Three lower bounds compared for a sum of exponentials

(a) A particle in three dimensions has H = −∇² + V with V = −12e^(−r) − 2e^(−2r) (ħ²/2m = 1). E₀ is its lowest energy. Bound E₀ by a solvable potential, by a factorization and by Temple's inequality.
(b) As in (a), with V = −60e^(−r) − 2e^(−2r).

Bounds are rounded outwards (lower ones down, upper ones up), and energy variances are rounded up. Gaps, percentages and ratios of misses come from the rounded numbers as printed.

(a) The ground state has no node, so work among s states. On u = rψ, with u(0) = 0, H acts as −u″ + Vu. Put z = 1 − e^(−r) ∈ (0, 1), so that z′ = 1 − z and V = −14 + 16z − 2z².

The Hulthén potential V₀ = −3/z has levels eₙ = −(3 + (n + 1)²)²/(2n + 2)² while (n + 1)² < 3, and a continuum from −3. Since
  z(V − V₀ + 5/8) = 3 − 107z/8 + 16z² − 2z³ = (z − 1/2)²(143/16 − 2z) + (81/16)(z − 7/18)² ≥ 0
min–max gives E₀ ≥ −4 − 5/8 = −37/8.

For real W(r), integrating ‖u′ + Wu‖² by parts gives H = A†A + U, with A = d/dr + W and U = V + W′ − W² (it is enough to treat u that vanish near r = 0). As A†A ≥ 0, E₀ ≥ inf U, and a number lies under U if the difference can be written with no negative term. With W = a/z + bz + kz², U = −(a² + a)/z² + a/z − 2ab + b − 14 + (−2ak − b + 2k + 16)z − (b² + 2k + 2)z² − 2bkz³ − k²z⁴, and inf U is largest near a = −0.886, b = 4.34 and k = −1.78. For W = −7/(8z) + 69z/16 − 7z²/4,
  W′ = 7/(8z²) − 7/(8z) + 69/16 − 125z/16 + 7z²/2 and W² = 49/(64z²) − 483/64 + 49z/16 + 4761z²/256 − 483z³/32 + 49z⁴/16
  U = 7/(64z²) − 7/(8z) − 137/64 + 41z/8 − 4377z²/256 + 483z³/32 − 49z⁴/16
  z²(U + 3627/1024) = 7/64 − 7z/8 + 1435z²/1024 + 41z³/8 − 4377z⁴/256 + 483z⁵/32 − 49z⁶/16 = (z − 1/4)²[z(z − 2/3)²(455/48 − 49z/16) + (31/8)(z − 13/20)² + 113/25600 + 1361z/34560] + (111/16384 − 21z/4096) ≥ 0
so E₀ ≥ −3627/1024 > −3.542.

Let E₁ be the bottom of the rest of the spectrum in this sector. The Hulthén potential V₀ = −7/z has levels eₙ = −(7 + (n + 1)²)²/(2n + 2)² while (n + 1)² < 7, and a continuum from −7. Since
  z(V − V₀ − 49/8) = 7 − 161z/8 + 16z² − 2z³ = (z − 3/4)²(12 − 2z) + (z − 1/2)² ≥ 0
min–max gives E₁ ≥ −121/16 + 49/8 = −23/16 > −3/2. If E₁ ≥ ρ, then (H − E₀)(H − ρ) ≥ 0, so a state of mean energy η < ρ and variance σ² gives Temple's bounds η − σ²/(ρ − η) ≤ E₀ ≤ η.

For u = (1 + 5z/2)φ with φ = z e^(−3r/2), (H + 3)u = (−1/z + 51/4 − 337z/8 + 38z² − 5z³)φ. Averaging over the normalized φ², ⟨zⁿ⁺¹⟩/⟨zⁿ⟩ = (n + 3)/(n + 6), so ⟨1/z²⟩ = 10, ⟨1/z⟩ = 5/2, ⟨z⟩ = 1/2, ⟨z²⟩ = 2/7, ⟨z³⟩ = 5/28, ⟨z⁴⟩ = 5/42, ⟨z⁵⟩ = 1/12 and ⟨z⁶⟩ = 2/33. Then
  ‖u‖² = ⟨1 + 5z + 25z²/4⟩ = 1 + 5/2 + 25/14 = 37/7
  (u, (H + 3)u) = ⟨−1/z + 41/4 − 41z/4 − 1077z²/16 + 90z³ − 25z⁴/2⟩ = −5/2 + 41/4 − 41/8 − 1077/56 + 225/14 − 125/84 = −85/42
  ‖(H + 3)u‖² = ⟨1/z² − 51/(2z) + 3949/16 − 18403z/16 + 176225z²/64 − 3329z³ + 7461z⁴/4 − 380z⁵ + 25z⁶⟩ = 10 − 255/4 + 3949/16 − 18403/32 + 25175/32 − 16645/28 + 12435/56 − 95/3 + 50/33 = 7855/3696
so η = −3 + (−85/42)/(37/7) = −751/222 and σ² = (7855/3696)/(37/7) − (85/222)² < 0.256. Thus E₀ ≥ −751/222 − 0.256/(−3/2 + 751/222) > −3.519.

So −3.519 ≤ E₀ ≤ −3.382, a gap of 4.0% of the binding energy. Numerically (uncertified) E₀ ≈ −3.3935. On the same scale the lower bounds −4.625, −3.542 and −3.519 miss it by 36%, 4.4% and 3.7%, and the upper by 0.34%. Here Temple's inequality comes 0.1485/0.1255 ≈ 1.2 times closer than the factorization.

(b) Put z = 1 − e^(−r) ∈ (0, 1), so that z′ = 1 − z and V = −62 + 64z − 2z².

The Hulthén potential V₀ = −5/z has levels eₙ = −(5 + (n + 1)²)²/(2n + 2)² while (n + 1)² < 5, and a continuum from −5. Since
  z(V − V₀ + 53/2) = 5 − 71z/2 + 64z² − 2z³ = (z − 1/4)²(551/24 − 2z) + (961/24)(z − 37/124)² ≥ 0
min–max gives E₀ ≥ −9 − 53/2 = −71/2.

With W = a/z + bz + kz², U = −(a² + a)/z² + a/z − 2ab + b − 62 + (−2ak − b + 2k + 64)z − (b² + 2k + 2)z² − 2bkz³ − k²z⁴, and inf U is largest near a = −0.917, b = 11.1 and k = −6.17. For W = −9/(10z) + 109z/10 − 6z²,
  W′ = 9/(10z²) − 9/(10z) + 109/10 − 229z/10 + 12z² and W² = 81/(100z²) − 981/50 + 54z/5 + 11881z²/100 − 654z³/5 + 36z⁴
  U = 9/(100z²) − 9/(10z) − 787/25 + 303z/10 − 10881z²/100 + 654z³/5 − 36z⁴
  z²(U + 311/10) = 9/100 − 9z/10 − 19z²/50 + 303z³/10 − 10881z⁴/100 + 654z⁵/5 − 36z⁶ = (z − 1/6)²[z(z − 5/12)²(444/5 − 36z) + (301/25)(z − 239/516)² + 4885/36378] + (1849/8460)(z − 133/516)² ≥ 0
so E₀ ≥ −311/10 = −31.1.

The Hulthén potential V₀ = −13/z has levels eₙ = −(13 + (n + 1)²)²/(2n + 2)² while (n + 1)² < 13, and a continuum from −13. Since
  z(V − V₀ + 19/4) = 13 − 229z/4 + 64z² − 2z³ = (z − 1/2)²(55/8 − 2z) + (441/8)(z − 19/42)² ≥ 0
min–max gives E₁ ≥ −289/16 − 19/4 = −365/16 > −23.

For u = φ = z e^(−2r), (H + 71)u = (5/z + 64z − 2z²)φ. Averaging over the normalized φ², ⟨zⁿ⁺¹⟩/⟨zⁿ⟩ = (n + 3)/(n + 7), so ⟨1/z²⟩ = 15, ⟨1/z⟩ = 3, ⟨z⟩ = 3/7, ⟨z²⟩ = 3/14, ⟨z³⟩ = 5/42 and ⟨z⁴⟩ = 1/14. Then
  (u, (H + 71)u) = ⟨5/z + 64z − 2z²⟩ = 15 + 192/7 − 3/7 = 42
  ‖(H + 71)u‖² = ⟨25/z² + 640 − 20z + 4096z² − 256z³ + 4z⁴⟩ = 375 + 640 − 60/7 + 6144/7 − 640/21 + 2/7 = 38933/21
so η = −71 + 42 = −29 and σ² = 38933/21 − 42² = 1889/21. Thus E₀ ≥ −29 − (1889/21)/(−23 + 29) = −5543/126 > −44.00.

So −31.10 ≤ E₀ ≤ −29.00, a gap of 6.9% of the binding energy. Numerically (uncertified) E₀ ≈ −30.611. On the same scale the lower bounds −35.50, −31.10 and −44.00 miss it by 16%, 1.6% and 44%, and the upper by 5.3%. Here the factorization comes 4.889/0.489 ≈ 10 times closer than the solvable potential.